Ising model on the close-packed bilayer, with J₁, J₁′, J₂, J₃′ and h

The infinite close-packed bilayer consists of the integer points (x, y, z) with z = 0 or 1 and x − y ≡ z mod 3, with metric R² = x² + xy + y² + 2z². Each site has a spin σ = ±1, and H = Σ J σᵢσⱼ − Σ h σᵢ, counting each pair once, with couplings labelled by symmetry class.

class | R² | example | pairs per site
1 | 3 | (0,0,0) to (1,1,0), Δz = 0 | 3
1′ | 3 | (0,0,0) to (1,0,1), Δz = ±1 | 3/2
2 | 6 | (0,0,0) to (0,2,1) | 3/2
3′ | 9 | (0,0,0) to (2,1,1), Δz = ±1 | 3

Bound the ground-state energy per site, E₀, for (J₁, J₁′, J₂, J₃′, h) = (3, 2, −1, −1, 1), (5, 2, 2, 1, 10), (5, 1, 1, −3, 26), (5, 4, 2, 1, 40), (10, 2, 4, 7, 35) and (20, −17, −3, 2, 84).

With spatial averages M = ⟨σ⟩ and C = ⟨σᵢσⱼ⟩, the energy per site is E = 3J₁C₁ + (3/2)J₁′C₁′ + (3/2)J₂C₂ + 3J₃′C₃′ − hM. An inequality that holds in every state of a small cluster can be averaged over all the cluster's symmetry images. That makes it a linear constraint on these moments in any configuration, periodic or not. Below, a, b, c, … are the values on a cluster's sites, in order, and brackets give the classes of their pairs. Each step adds a constraint that the last optimum violates, and minimizes E again. The steps were picked from a wider search, with the final certificate known.

For (3, 2, −1, −1, 1), E = −M + 9C₁ + 3C₁′ − (3/2)C₂ − 3C₃′. Term by term, E ≥ −35/2 at the moments (M, C₁, C₁′, C₂, C₃′) = (1, −1, −1, 1, 1).
On the pair a (0,0,0), b (1,0,1) [in class 1′], L₁ = ⟨(1−a)(1−b)⟩ = 1 − 2M + C₁′ ≥ 0. It was −2 at the last optimum; now linear programming gives E ≥ −33/2 at (0, −1, −1, 1, 1).
On the equilateral triangle a (0,0,0), b (1,1,0), c (−1,2,0) [all pairs in class 1], ⟨(a+b+c)²⟩ = 3 + 6C₁ ≥ 1, as the sum is odd, so L₂ = 1 + 3C₁ ≥ 0. It was −2; now E ≥ −21/2 at (0, −1/3, −1, 1, 1).
On (0,0,0), (2,1,1), (0,2,1) [bc in class 1; ac in 2; ab in 3′], (b+c−a)² ≥ 1 gives L₃ = 1 + C₁ − C₂ − C₃′ ≥ 0. It was −4/3; now E ≥ −17/2 at (0, −1/3, −1, −1/3, 1).
On (0,0,0), (1,1,0), (1,0,1) [ab in 1; ac, bc in 1′], (a+b+c)² ≥ 1 gives L₄ = 1 + C₁ + 2C₁′ ≥ 0. It was −4/3; now E ≥ −41/6 at (1/3, −1/3, −1/3, −1/3, 1).
On (0,0,0), (−1,2,0), (2,1,1) [ab in 1; ac, bc in 3′], (a+b−c)² ≥ 1 gives L₅ = 1 + C₁ − 2C₃′ ≥ 0. It was −4/3; now E ≥ −35/6 at (1/3, −1/3, −1/3, 1/3, 1/3).
On the regular tetrahedron a (2,−1,0), b (0,0,0), c (1,1,0), d (1,0,1) [ab, ac, bc in 1; ad, bd, cd in 1′], ⟨(a+b+c+d−1)²⟩ = 5 − 8M + 6C₁ + 6C₁′ ≥ 1, so L₆ = 2 − 4M + 3C₁ + 3C₁′ ≥ 0. It was −4/3; now E ≥ −11/2 at (0, −1/3, −1/3, 1/3, 1/3).
The certificate is E + 11/2 = (13/8)L₂ + (3/2)L₃ + (9/8)L₄ + (3/4)L₅ + (1/4)L₆, in which no term is negative. From above, a search of periodic cells suggests σ = −1 only where y + 2z ≡ 0, 1 mod 4 (8-site cell). Per cell 16 of 24, 8 of 12, 4 of 12 and 8 of 24 pairs are antiparallel, which matches the optimum, so E₀ = −11/2.
Relative to the ordering energy (a uniformly random configuration’s energy minus this one’s), 11/2, the gap went 218%, 200%, 91%, 55%, 24%, 6.1%, 0, and dropping one constraint reopens it to 59% (L₂), 18% (L₃), 27% (L₄), 18% (L₅) or 6.1% (L₆). For general couplings the multipliers are (8J₁ − 2J₁′ + 2J₂ + 4J₃′ − h)/8 on L₂, −3J₂/2 on L₃, (6J₁′ − 3h)/8 on L₄, (3J₂ − 6J₃′)/4 on L₅ and h/4 on L₆. Varying h alone, the proof holds for 0 ≤ h ≤ 4.

For (5, 2, 2, 1, 10), E = −10M + 15C₁ + 3C₁′ + 3C₂ + 3C₃′. With L₁ to L₆, E ≥ −18 at (1, −1/3, 1, −1, −1).
On (0,0,0), (2,1,1) [in class 3′], L₇ = ⟨(1−a)(1−b)⟩ = 1 − 2M + C₃′ ≥ 0. It was −2; now E ≥ −12 at (2/3, −1/3, 5/9, −1, 1/3).
On the rectangle a (2,−1,0), b (0,0,0), c (2,1,1), d (0,2,1) [ab, cd in 1; ac, bd in 2; ad, bc in 3′], ⟨(a+b+c+d−1)²⟩ = 5 − 8M + 4C₁ + 4C₂ + 4C₃′ ≥ 1, so L₈ = 1 − 2M + C₁ + C₂ + C₃′ ≥ 0. It was −4/3; now E ≥ −8 at (2/3, −1/3, 5/9, 1/3, 1/3).
On the sites of L₆, ⟨(a+b+c−d−1)²⟩ = 5 − 4M + 6C₁ − 6C₁′ ≥ 1, so L₉ = 2 − 2M + 3C₁ − 3C₁′ ≥ 0. It was −2, but (1/3, −1/3, 1/9, −1/3, 1/3) still reaches −8.
On a (0,0,0), b (1,1,0), c (−1,2,0), d (1,0,1), e (2,1,1), f (0,2,1) [ab, ac, bc, de, df, ef in 1; ad, bd, be, bf, cf in 1′; af, cd in 2; ae, ce in 3′], ⟨(a+b+c+d+e+f−1)²⟩ = 7 − 12M + 12C₁ + 10C₁′ + 4C₂ + 4C₃′ ≥ 1, so L₁₀ = 3 − 6M + 6C₁ + 5C₁′ + 2C₂ + 2C₃′ ≥ 0. It was −4/9; now E ≥ −15/2 at (1/4, −1/3, 1/6, −1/2, 1/3).
The certificate is E + 15/2 = (13/8)L₂ + (3/4)L₈ + (7/8)L₉ + (9/8)L₁₀. Take σ = −1 only where x + y + 4z ≡ 0, 2, 5 mod 8 (16-site cell). Per cell 32 of 48, 10 of 24, 14 of 24 and 24 of 48 pairs are antiparallel, and the moments are (1/4, −1/3, 1/6, −1/6, 0), so E₀ = −15/2.
Relative to the ordering energy, 15/2, the gap went 140%, 60%, 6.7%, 6.7%, 0, and dropping one constraint reopens it to 43% (L₂), 10% (L₈), 6.7% (L₉) or 6.7% (L₁₀). The simpler choice of σ = −1 only where x + y ≡ 0 mod 3 (6-site cell) has moments (1/3, −1/3, 1/9, 1/9, 1/9), so the certificate's nonzero term is L₈ = 2/9, and it lies (3/4)·(2/9) = 1/6 above the lower bound.

For (5, 1, 1, −3, 26), E = −26M + 15C₁ + (3/2)C₁′ + (3/2)C₂ − 9C₃′. With L₁ to L₁₀, E ≥ −104/5 at (3/5, −1/15, 1/5, −1/5, 7/15).
On (0,0,0), (1,1,0) [in class 1], L₁₁ = ⟨(1−a)(1−b)⟩ = 1 − 2M + C₁ ≥ 0. It was −4/15; now E ≥ −20 at (1, 1, 1, −1, 1).
On (0,0,0), (0,2,1) [in class 2], L₁₂ = ⟨(1−a)(1−b)⟩ = 1 − 2M + C₂ ≥ 0. It was −2; now E ≥ −35/2 at (1/2, 0, 0, 0, 1/2).
On a (0,0,0), b (1,1,0), c (−1,2,0), d (1,0,1), e (0,2,1) [ab, ac, bc, de in 1; ad, bd, be, ce in 1′; ae, cd in 2], ⟨(a+b+c+d+e−2)²⟩ = 9 − 20M + 8C₁ + 8C₁′ + 4C₂ ≥ 1, so L₁₃ = 2 − 5M + 2C₁ + 2C₁′ + C₂ ≥ 0. It was −1/2; now E ≥ −87/5 at (3/5, 1/5, 1/5, 1/5, 3/5).
On the regular octahedron a (0,0,0), b (1,1,0), c (−1,2,0), d (1,0,1), e (−1,1,1), f (0,2,1) [ab, ac, bc, de, df, ef in 1; ad, ae, bd, bf, ce, cf in 1′; af, be, cd in 2], ⟨(a+b+c+d+e+f−3)²⟩ = 15 − 36M + 12C₁ + 12C₁′ + 6C₂ ≥ 1, so L₁₄ = 7 − 18M + 6C₁ + 6C₁′ + 3C₂ ≥ 0. It was −4/5; now E ≥ −52/3 at (2/3, 1/3, 1/3, 1/3, 2/3).
The certificate is E + 52/3 = L₁ + (9/2)L₅ + 10L₁₁ + (5/4)L₁₂ + (1/12)L₁₄. Take σ = −1 only where 4x − y ≡ 0, 7 mod 18 (12-site cell). Per cell 12 of 36, 6 of 18, 6 of 18 and 6 of 36 pairs are antiparallel, which matches the optimum, so E₀ = −52/3.
Relative to the ordering energy, 52/3, the gap went 20%, 15%, 0.96%, 0.38%, 0, and dropping one constraint reopens it to 3.8% (L₁), 24% (L₅), 9.6% (L₁₁), 9.6% (L₁₂) or 0.38% (L₁₄). As M = 2/3 − (1/2)L₁ − (1/2)L₁₁ − (1/4)L₁₂ + (1/12)L₁₄, any configuration within ε of E₀ has 2/3 − (1/2)ε ≤ M ≤ 2/3 + ε.

For (5, 4, 2, 1, 40), E = −40M + 15C₁ + 6C₁′ + 3C₂ + 3C₃′. With L₁ to L₁₄, E ≥ −437/24 at (19/48, −5/24, 1/8, 5/24, −5/24).
On a (0,0,0), b (1,1,0), c (1,0,1), d (2,1,1), e (0,2,1) [ab, cd, ce, de in 1; ac, bc, bd, be in 1′; ae in 2; ad in 3′], ⟨(a+b+c+d+e−2)²⟩ = 9 − 20M + 8C₁ + 8C₁′ + 2C₂ + 2C₃′ ≥ 1, so L₁₅ = 4 − 10M + 4C₁ + 4C₁′ + C₂ + C₃′ ≥ 0. It was −7/24; now E ≥ −163/9 at (4/9, −1/9, 2/9, 1/9, −1/9).
On the sites of L₁₀, ⟨(a+b+c+d+e+f−3)²⟩ = 15 − 36M + 12C₁ + 10C₁′ + 4C₂ + 4C₃′ ≥ 1, so L₁₆ = 7 − 18M + 6C₁ + 5C₁′ + 2C₂ + 2C₃′ ≥ 0. It was −5/9; now E ≥ −53/3 at (2/3, 1/3, 1/3, 1/3, 1/3).
The certificate is E + 53/3 = L₇ + 8L₁₁ + (1/2)L₁₂ + (1/6)L₁₄ + L₁₆. Take σ = −1 only where 3x + z ≡ 1 mod 9 (6-site cell). Per cell 6 of 18, 3 of 9, 3 of 9 and 6 of 18 pairs are antiparallel, which matches the optimum, so E₀ = −53/3.
Relative to the ordering energy, 53/3, the gap went 3.1%, 2.5%, 0, and dropping one constraint reopens it to 7.5% (L₇), 7.5% (L₁₁), 0.75% (L₁₂) or 2.5% (L₁₆). Dropping just L₁₄ costs nothing. For general couplings the multipliers are h − 6J₁ − 3J₂ − 3J₃′ on L₇, (h − 3J₁′ − 3J₂ − 6J₃′)/2 on L₁₁, (6J₁ − 3J₁′ + 9J₂ + 6J₃′ − h)/4 on L₁₂, (3J₁′ + 5h − 30J₁ − 15J₂ − 30J₃′)/12 on L₁₄ and (6J₁ + 3J₂ + 6J₃′ − h)/2 on L₁₆. Varying J₁′ alone, the proof holds for 10/3 ≤ J₁′ ≤ 14/3.

For (10, 2, 4, 7, 35), E = −35M + 30C₁ + 3C₁′ + 6C₂ + 21C₃′. With L₁ to L₁₆, E ≥ −144/5 at (0, −1/3, 1/15, 1/3, −1).
On the tetrahedron a (0,0,0), b (1,1,0), c (−1,2,0), d (0,−1,1) [ab, ac, bc in 1; ad in 1′; bd, cd in 3′], ⟨(a+b+c+d−1)²⟩ = 5 − 8M + 6C₁ + 2C₁′ + 4C₃′ ≥ 1, so L₁₇ = 2 − 4M + 3C₁ + C₁′ + 2C₃′ ≥ 0. It was −14/15; now E ≥ −171/7 at (−1/7, −1/3, 3/7, 1/21, −1).
On the sites of L₁₃, ⟨(a+b+c−d−e)²⟩ = 5 + 8C₁ − 8C₁′ − 4C₂ ≥ 1, so L₁₈ = 1 + 2C₁ − 2C₁′ − C₂ ≥ 0. It was −4/7; now E ≥ −119/5 at (−1/5, −1/3, 1/5, −1/15, −1).
On a (2,−1,0), b (0,0,0), c (2,2,0), d (0,3,0), e (1,0,1), f (−1,1,1), g (2,1,1), k (0,2,1), add these lines, whose means follow the arrows:
  −2(a + d + e + f + g + k) → −12M
  2(ef + eg + ek + fk + gk) + ab + cd → 12C₁
  2dk + ae − be → 2C₁′
  2(ag + dg) → 4C₂
  3de + 2(af + ak + df) + ce → 10C₃′
  2fg − (ac + bd) → 0, in a further class 3, with R² = 9
  ad − bc → 0, in a further class 4, with R² = 12
Over 2⁸ states the least sum is −8, so L₁₉ = 4 − 6M + 6C₁ + C₁′ + 2C₂ + 5C₃′ ≥ 0. It was −26/15; now E ≥ −83/4 at (1/4, −1/4, 1/4, 0, −1/4).
The certificate is E + 83/4 = (27/8)L₈ + (1/4)L₉ + (33/8)L₁₇ + (9/8)L₁₈ + (15/8)L₁₉. Take σ = −1 only at (1,−2,0), (0,0,0), (3,0,0), (0,3,0), (1,4,0), (1,7,0), (0,−1,1), (1,0,1), (4,0,1), (7,0,1), (1,3,1), (1,6,1), with periods (4,4,0), (−4,8,0) (32-site cell). Per cell 60 of 96, 18 of 48, 24 of 48 and 60 of 96 pairs are antiparallel, which matches the optimum, so E₀ = −83/4.
Relative to the ordering energy, 83/4, the gap went 39%, 18%, 15%, 0, and dropping one constraint reopens it to 2.2% (L₈), 0.080% (L₉), 8.0% (L₁₇), 0.43% (L₁₈) or 15% (L₁₉). The simpler choice of σ = −1 only where x + y + 4z ≡ 0, 2, 5 mod 8 (16-site cell) has moments (1/4, −1/3, 1/6, −1/6, 0), so the certificate's nonzero terms are L₁₇ = 1/6, L₁₈ = 1/6 and L₁₉ = 1/3, and it lies (33/8)·(1/6) + (9/8)·(1/6) + (15/8)·(1/3) = 3/2 above the lower bound.

For (20, −17, −3, 2, 84), E = −84M + 60C₁ − (51/2)C₁′ − (9/2)C₂ + 6C₃′. With L₁ to L₁₉, E ≥ −576/11 at (5/11, −1/11, 3/11, 3/11, −1/11).
On a (2,−1,0), b (3,0,0), c (1,1,0), d (2,2,0), e (0,3,0), f (1,0,1), g (−1,1,1), k (0,2,1), add:
  −2(a + b + c + d + e + f + g + k) → −16M
  ab + ac + bc + bd + cd + ce + de + fg + fk + gk → 10C₁
  ag + ak + bk + df + ef + eg → 6C₃′
Over 2⁸ states the least sum is −8, so L₂₀ = 4 − 8M + 5C₁ + 3C₃′ ≥ 0. It was −4/11; now E ≥ −52 at (1/2, 0, 1/3, 1/3, 0).
The certificate is E + 52 = 3L₇ + (11/2)L₉ + (59/2)L₁₁ + (9/2)L₁₈ + L₂₀. Take σ = −1 only where y ≡ 0 mod 4 (8-site cell). Per cell 12 of 24, 4 of 12, 4 of 12 and 12 of 24 pairs are antiparallel, which matches the optimum, so E₀ = −52.
Relative to the ordering energy, 52, the gap went 0.70%, 0, and dropping one constraint reopens it to 7.7% (L₇), 5.3% (L₉), 8.6% (L₁₁), 5.8% (L₁₈) or 0.70% (L₂₀). As C₂ = 1/3 − (1/2)L₇ + (2/3)L₉ − (5/6)L₁₁ − L₁₈ + (1/6)L₂₀, any configuration within ε of E₀ has 1/3 − (2/9)ε ≤ C₂ ≤ 1/3 + (1/6)ε.

The searches whose results were kept took 0.8 s.